A moment bootstrap for the spinless t–V model on a chain with four-rings, hexagons and six sites per cell at n = 1/2

Spinless fermions move on an infinite one-dimensional lattice with sites A, B, C, D, E and F in each cell. Each cell's bonds, with the far end's cell offset in brackets, are of three types:
  α: A–D, A–E, C–D, C–E
  β: C–F, B–A(1)
  γ: D–D(1), E–E(1)
Coordination numbers are 3 for A and C, 1 for B and F, and 4 for D and E.

  H = Σ_bonds [−t T_ij + V q_i q_j],

with T_ij = c†_i c_j + h.c. and q_i = n_i − ½. Here t = 1 and V = −1. There are n = 1/2 fermions per site, or 3 per cell, and e is the ground-state energy per site. Which families of operators raise the lower bound on e most?

Bounds on e are rounded outwards (lower ones down, upper ones up), and a tiny safety margin can shift even round values. Gaps and percentages come from the rounded bounds.

For any operators O_a, the matrix ⟨O_a† O_b⟩ is positive semidefinite. The expectation values (moments) of a ground state averaged over the symmetries of H, particle–hole included, obey this. So the least energy of all symmetric moments that do, and that have the given density, is a lower bound, which a sum of squares certifies. Sites are named by position, so B1 is site B of cell 1. The equations of motion
  [c(A1), H] = −[c(B0) + c(D1) + c(E1)] − [q(B0) + q(D1) + q(E1)] c(A1),
  [c(B0), H] = −c(A1) − q(A1) c(B0),
  [c(D1), H] = −[c(D0) + c(A1) + c(C1) + c(D2)] − [q(D0) + q(A1) + q(C1) + q(D2)] c(D1)
suggest which O to try.

Positive density matrices on single bonds, kept throughout, give e ≥ −1.00001. At that optimum the amplitudes g = ⟨c†_i c_j⟩ around site D have Σg² = 4 × 0.500² ≈ 1.000, above Pauli's limit ⟨n⟩(1 − ⟨n⟩) = 0.500 × 0.500 ≈ 0.250. Operators are taken from windows: those of radius 0 to 5, counted in bonds, around the site D0 hold 1, 5, 14, 26, 38 and 50 sites. Taking as O every c_i and c†_i in the largest window gives −0.67817. With windows of radius 0, 1, 2, 3 and 5 this bound is −1.00001, −0.76353, −0.68456, −0.67988 and −0.67817.

Upper bounds come from trial states. Uncorrelated sites, filled at random, have energy 0. A Hartree–Fock state with about equal densities on equivalent sites gives e ≤ −0.59005. Matrix-product states of bond dimension 16, 40 and 100 give e ≤ −0.59685, −0.60141 and −0.60247. A gap is the distance from a lower bound to −0.60247, relative to the energy 0.60247 gained over the uncorrelated sites.

Each round now tries every remaining family and keeps the best. One-site operators fill the window of radius 5, and the others that of radius 4, which has 46 bonds. Here a pair i, j is a bond; a triple i, j, k is any three connected sites; l is two bonds from i. Adjoints are included. The 6-site ρ is the density matrix of the sites A0 C0 D0 E0 F0 D1. A ground state also has ⟨[H, O]⟩ = 0, which is tried for number-conserving O of low degree whose equation needs no new moments. Trials above a size limit were skipped. Each entry is the rise of the rounded lower bound, in percent of the distance 0.07570 from −0.67817 to the upper bound, and 0 stands for anything under 0.05.
family | new moments at first | round 1 | round 2 | round 3 | round 4
{n_i, c†_i c_j} | 231 | 16.6 | 4.5 | 1.3 | 0.9
c_i c_j | 78 | 0 | 0 | 0 | 0
q_i c_j | 233 | 73.7 | kept | kept | kept
q_i q_j | 78 | 0 | 0 | 0 | 0
c_i c_j c_k | 161 | 0 | 0 | 0 | 0
c_i c_l | 238 | 0 | 0 | 0 | 0
q_i c_l | 562 | 0 | not tried | not tried | not tried
6-site ρ | 191 | 53.3 | 7.4 | kept | kept
⟨[H, O]⟩ = 0 | 0 | no equations | 1.5 | 1.8 | kept
Once q_i c_j is in, the gain from ⟨[H, O]⟩ = 0 grows from 0% to 1.5%. Most of what 6-site ρ offered in round 1 is also supplied by q_i c_j. Most of what {n_i, c†_i c_j} offered in round 1 is also supplied by q_i c_j.

In the ladder each row adds to those above it. The last columns are some uncertified means at one optimum. Sums and limits use their unrounded values.
added | moments | largest matrix | seconds for this solve alone | lower bound | gap | T_ij on α | q_i q_j on α | T_ij on β | T_ij on γ | q_i q_j on γ | Σg² | Pauli's limit
bonds only | 6 | 2 | <0.1 | −1.00001 | 66% | 1.000 | −0.250 | 1.000 | 1.000 | −0.250 | 1.000 | 0.250
c_i | 43 | 50 | <0.1 | −0.67817 | 13% | 0.374 | 0.063 | 0.816 | 0.504 | −0.002 | 0.197 | 0.250
q_i c_j | 276 | 142 | 0.2 | −0.62241 | 3.3% | 0.408 | 0.004 | 0.716 | 0.436 | 0.002 | 0.178 | 0.250
6-site ρ | 446 | 142 | 0.3 | −0.61684 | 2.4% | 0.405 | −0.006 | 0.728 | 0.449 | −0.008 | 0.183 | 0.250
⟨[H, O]⟩ = 0 | 446 | 142 | 0.4 | −0.61548 | 2.2% | 0.391 | −0.003 | 0.760 | 0.453 | −0.010 | 0.179 | 0.250
{n_i, c†_i c_j} | 657 | 143 | 0.8 | −0.61477 | 2.0% | 0.393 | −0.005 | 0.757 | 0.454 | −0.012 | 0.181 | 0.250
all the others at once | 2063 | 322 | 10 | −0.60962 | 1.2% | 0.395 | −0.013 | 0.762 | 0.459 | −0.020 | 0.183 | 0.250

From the bound −0.61477 after round 4, leaving out c_i costs 0.03409; q_i c_j costs 0.01804; 6-site ρ costs 0.00301; ⟨[H, O]⟩ = 0 costs 0.00105; {n_i, c†_i c_j} costs 0.00071.

The gap 0.00715 of the best bound splits among the terms of H by the difference of their uncertified means:
term | coefficient per site | mean in the bound | in the best trial state | part of the gap
T_ij on α bonds | −2/3 | 0.39491 | 0.40211 | −0.0048
q_i q_j on α bonds | −2/3 | −0.01302 | −0.01980 | 0.0045
T_ij on β bonds | −1/3 | 0.76193 | 0.75218 | 0.0033
q_i q_j on β bonds | −1/3 | −0.13544 | −0.13267 | −0.0009
T_ij on γ bonds | −1/3 | 0.45866 | 0.45921 | −0.0002
q_i q_j on γ bonds | −1/3 | −0.02009 | −0.03592 | 0.0053

Result: −0.60962 ≤ e ≤ −0.60247, a gap of 1.2%. The best mean-field energy found, −0.59005, is too high by 0.01242 to 0.01957.